Gap of a frustration-free condensate with 4 modes

N bosons with annihilators a, b, c, d have the Hamiltonian H/N, where H = 3B₁†B₁ + 2B₂†B₂ + B₃†B₃ + 2B₄†B₄ + 3B₅†B₅ + 3B₆†B₆ + 3B₇†B₇ and
B₁ = a² − ad
B₂ = a² − b²
B₃ = ab − c²
B₄ = ad − b²
B₅ = ad − c²
B₆ = ad − cd
B₇ = b² − bd
Bound the least nonzero level Δ as N → ∞.

All bounds are rounded outwards (lower ones down, upper ones up). The percentage width comes from the printed bounds.

H is a sum of positive terms hᵢⱼ, one for each pair of particles. On monomials in the creation operators it acts by differentiation, and is an integer matrix. Two particles: H = [[10,0,−3,−4,0,0,0], [0,1,0,0,0,−2,0], [−6,0,11,−4,0,−6,−3], [−4,0,−2,14,−3,0,0], [0,0,0,−6,3,0,0], [0,−1,−3,0,0,8,0], [0,0,−3,0,0,0,3]] on a²,ab,ad,b²,bd,c²,cd; and H = 0 on any other pair. So a pair term has norm at most 17.559.

Upper bounds. A condensate φ on which every B vanishes has zero energy. Move one boson to an eigenvector of the weighted sum of ∇B∇Bᵀ/|φ|². That state is an eigenstate of H/N up to an error of order 1/√N, so each nonzero eigenvalue x is at least Δ. For example, by amplitudes a:b:c:d,
0:0:0:1 has [[11,0,−3,0], [0,3,0,0], [−3,0,3,0], [0,0,0,0]], x(x − 2)(x − 3)(x − 12) = 0, so Δ ≤ 2.
1:1:1:1 has [[20,−11,−11,2], [−11,20,−2,−7], [−11,−2,19,−6], [2,−7,−6,11]]/4, x(16x³ − 280x² + 1474x − 2317) = 0, so Δ ≤ 2.928.

Lower bounds. H² sums products of pair terms that coincide (≥ 0), share one particle (T) or are disjoint (R ≥ 0). If T + tR ≥ κH for n particles and some fixed t, averaging over the n-subsets of N particles gives T + tR(n − 3)/(N − 3) ≥ κH(N − 2)/(n − 2). For large N the left side is at most H², so Δ ≥ κ/(n − 2).

Lower bounds on Δ as n grows. Knabe's version uses only the n-particle gap ε and the pair term's norm, and the other columns are κ/(n − 2):
n | largest matrix | gap ε of H ≥ | Knabe (ε − 17.559)/(n − 2) | t = 0 | t = 1 | t = 100 | seconds
3 | 19 | 0.7413 | none | fails (≈ −3.9) | fails (≈ −3.9) | fails (≈ −3.9) | 0.02
4 | 34 | 4.062 | none | fails (≈ −2.4) | fails (≈ −1.5) | 0.502 | 0.02
5 | 55 | 5.913 | none | fails (≈ −1.3) | fails (≈ −0.42) | 1.77 | 0.03
7 | 119 | 9.676 | none | fails (≈ −0.44) | 0.520 | 1.973 | 0.06
10 | 285 | 16.11 | none | 0.0181 | 1.22 | 1.9931 | 0.4

So 1.9931 ≤ Δ ≤ 2, a width of 0.35% of the upper bound. A worst state (uncertified) at n = 10, t = 100 has mean composition 1:≈0:9:90%, against 0:0:0:100% for the best condensate above.